Weighted clusters for the transverse-field Ising ferromagnet on a modulated body-centred cubic lattice, J = (−1, −0.6), h = 3

Spins 1/2 with Pauli matrices X, Y, Z sit on an infinite body-centred cubic lattice with a periodic pattern of couplings. Its 3D cell has four sites (A1, A2, B1, B2), and B1(0,−1,−1) is B1 shifted by (0,−1,−1) cells. Each cell's 16 bonds form two symmetry classes:
class 1, J₁ = −1: A1–B1, A1–B1(0,−1,−1), A1–B2, A1–B2(−1,−1,0), A2–B1, A2–B1(0,−1,−1), A2–B2, A2–B2(−1,−1,0) (making sheets)
class 2, J₂ = −0.6: A1–B1(1,0,0), A1–B1(0,−1,0), A1–B2(0,−1,0), A1–B2(0,0,1), A2–B1(0,0,−1), A2–B1(−1,−1,−1), A2–B2(−1,0,0), A2–B2(−1,−1,−1) (making sheets)
H = Σ J ZᵢZⱼ − h Σ Xᵢ counts each bond once, with h = 3. Bound the ground-state energy per site, e.

Bounds are rounded outwards (lower ones down, upper ones up), and a tiny safety margin can shift even round values. Gaps and percentages come from the printed numbers.

Let z₁, z₂ be the means of ⟨ZZ⟩ over each class and x(A), x(B) those of ⟨X⟩ over each letter's sites. Then e = −2z₁ − 1.2 z₂ − 1.5 x(A) − 1.5 x(B). A site's X term anticommutes with its half of its bonds, of norm 3.2 at an A site and 3.2 at a B site. Their squares add, so e ≥ −(1/2)√(3² + 3.2²) − (1/2)√(3² + 3.2²) ≥ −4.3864.

Any state bounds e from above. These repeat a unit along the given cell vectors, perhaps with commuting or disjoint gates on top, so that interval arithmetic can evaluate them on the infinite lattice.
optimized unit | repeated by | e ≤
four unentangled spins | (1,0,0) (0,1,0) (0,0,1) | −3.9031
four spins with 16 commuting gates exp(−iθSᶻSᶻ), one a bond, in local axes | (1,0,0) (0,1,0) (0,0,1) | −3.9090
one 16-site cluster | (1,2,1) (1,1,−1) (1,0,1) | −3.9064
one 16-site cluster joined by four 4-site gates | (1,2,0) (1,0,0) (0,1,2) | −3.9078

For Anderson's cluster bound, spread one cell's total couplings, −8 for z₁, −4.8 for z₂, −6 for x(A) and −6 for x(B), over the matching terms in a cluster, to make an operator W. Averaged over its symmetry copies, ⟨W⟩ = 4e in the ground state, so e ≥ λ/4 for its lowest eigenvalue λ. The weights can be tuned, and other terms added with weights that cancel over equivalent places, since neither changes that average. These are six of 50 clusters tried with tuned weights, each the best trade-off of bound and simplicity in its size range, except IV, picked as a weaker contrast:
I, A1 with four of its eight neighbours: A1, B1(1,0,0), B1(0,−1,0), B2, B2(−1,−1,0)
II, A1 with six of its eight neighbours: A1, B1(0,−1,−1), B1(1,0,0), B1(0,−1,0), B1, B2, B2(−1,−1,0)
III, A1 with its eight neighbours: A1, B1, B2, B1(0,−1,−1), B2(−1,−1,0), B1(1,0,0), B1(0,−1,0), B2(0,−1,0), B2(0,0,1)
IV, B1 with four of its eight neighbours and four further sites: B1, A1(−1,0,0), A1(0,1,0), A2(0,0,1), A2(1,1,1), B2(−1,0,0), B2(0,0,1), B1(1,1,0), B1(−1,−1,0)
V, A1 with its eight neighbours and one further site: A1, B1, B2, B1(0,−1,−1), B2(−1,−1,0), A2, B1(1,0,0), B1(0,−1,0), B2(0,−1,0), B2(0,0,1)
VI, B1 with its eight neighbours and four further sites: B1, A1, A2, A1(0,1,1), A2(0,1,1), B2(−1,0,0), B2(0,0,1), B1(0,1,1), B1(0,−1,−1), A1(−1,0,0), A1(0,1,0), A2(0,0,1), A2(1,1,1)

The table has certified lower bounds on e, with the number of free weights in brackets. The gap is from a row's best bound to the best trial state's energy, relative to that energy's magnitude, 3.9090.
cluster | sites | bonds by class | equal weights | tuned weights | added pair terms | added three-site terms | gap | seconds
I | 5 | 2+2 | −4.0048 | −3.9878 (1) | none free | none free | 2.0% | 0.1
II | 7 | 4+2 | −3.9365 | −3.9345 (3) | −3.9345 (8) | −3.9345 (20) | 0.65% | 0.3
III | 9 | 4+4 | −3.9366 | −3.9198 (1) | −3.9196 (4) | −3.9194 (11) | 0.27% | 0.3
IV | 9 | 4+8 | −4.0275 | −3.9574 (3) | −3.9574 (5) | −3.9573 (12) | 1.2% | 0.4
V | 10 | 8+4 | −3.9733 | −3.9174 (3) | −3.9166 (8) | −3.9164 (27) | 0.19% | 1
VI | 13 | 12+8 | −3.9993 | −3.9152 (6) | −3.9139 (15) | not run | 0.13% | 7
On VI, tuned weights close 93% of the gap from −3.9993 and added pair terms 1.4%. The 7 sites of II beat the 9 of IV by 0.0228.

Number the sites of III from 1 to 9. Each row's terms share its weight evenly.
for | terms | equal weight | mean in a ground state of that W | tuned weight
z₁ | 1–2, 1–3, 1–4, 1–5 | −8 | 0.792 | −8
z₂ | 1–6, 1–7, 1–8, 1–9 | −4.8 | 0.700 | −4.8
x(A) | 1 | −6 | 0.490 | −6
x(B) | 2, 3, 4, 5 | −3 | 0.430 | −3.8
x(B) | 6, 7, 8, 9 | −3 | 0.606 | −2.2
Equal weights let x(B) be 0.430 on site 2 but 0.606 on the equivalent site 6. Tuning gives these two terms the weights −0.95 and −0.55, and both means become 0.504 in a mixture of the tuned W's lowest states. With these rounded weights, interval Cholesky factorization proves W ≥ −15.6795, so e ≥ −3.9199. The table's −3.9198 comes from a separate certificate, with the weights tuned to seven decimals.

The best lower bound is the table's entry for VI with added pair terms, whose certificate isn't printed. So −3.9139 ≤ e ≤ −3.9090, which is 0.0059 to 0.0108 below the unentangled state's −3.9031. Quantum Monte Carlo on 864 sites at temperature 1/10 gives an uncertified −3.9107 ± 0.0007.
uncertified mean | optimum of cluster VI | best trial state | difference × coefficient in e
z₁ | 0.7691 | 0.7755 | −0.0128
z₂ | 0.7660 | 0.7733 | −0.0088
x(A) | 0.4871 | 0.4767 | 0.0156
x(B) | 0.4839 | 0.4767 | 0.0108
The last column adds up to 0.0048, which differs from cluster VI's gap of 0.0049 owing to rounding.

Retuning cluster V, without added terms, at other values of h gives these bounds, beside its uncertified means:
h | e ≥ | z₁ | z₂ | x(A) | x(B)
0 | −3.2001 | 1.00 | 1.00 | 0.00 | 0.00
1 | −3.2783 | 0.98 | 0.98 | 0.16 | 0.16
2 | −3.5148 | 0.90 | 0.90 | 0.32 | 0.32
4 | −4.5147 | 0.53 | 0.52 | 0.69 | 0.73
5 | −5.3162 | 0.30 | 0.28 | 0.85 | 0.90
7 | −7.1799 | 0.14 | 0.13 | 0.95 | 0.98
Used as a trial state at another h, the original ground state has energy e + (−0.5 x(A) − 0.5 x(B))(h − 3), which can't be below that row's bound. Since e ≤ −3.9090, h = 4 gives 0.5 x(A) + 0.5 x(B) ≤ (−4.5147 + 3.9090)/(−1) ≤ 0.606 and h = 2 gives 0.5 x(A) + 0.5 x(B) ≥ (−3.5148 + 3.9090)/1 ≥ 0.394.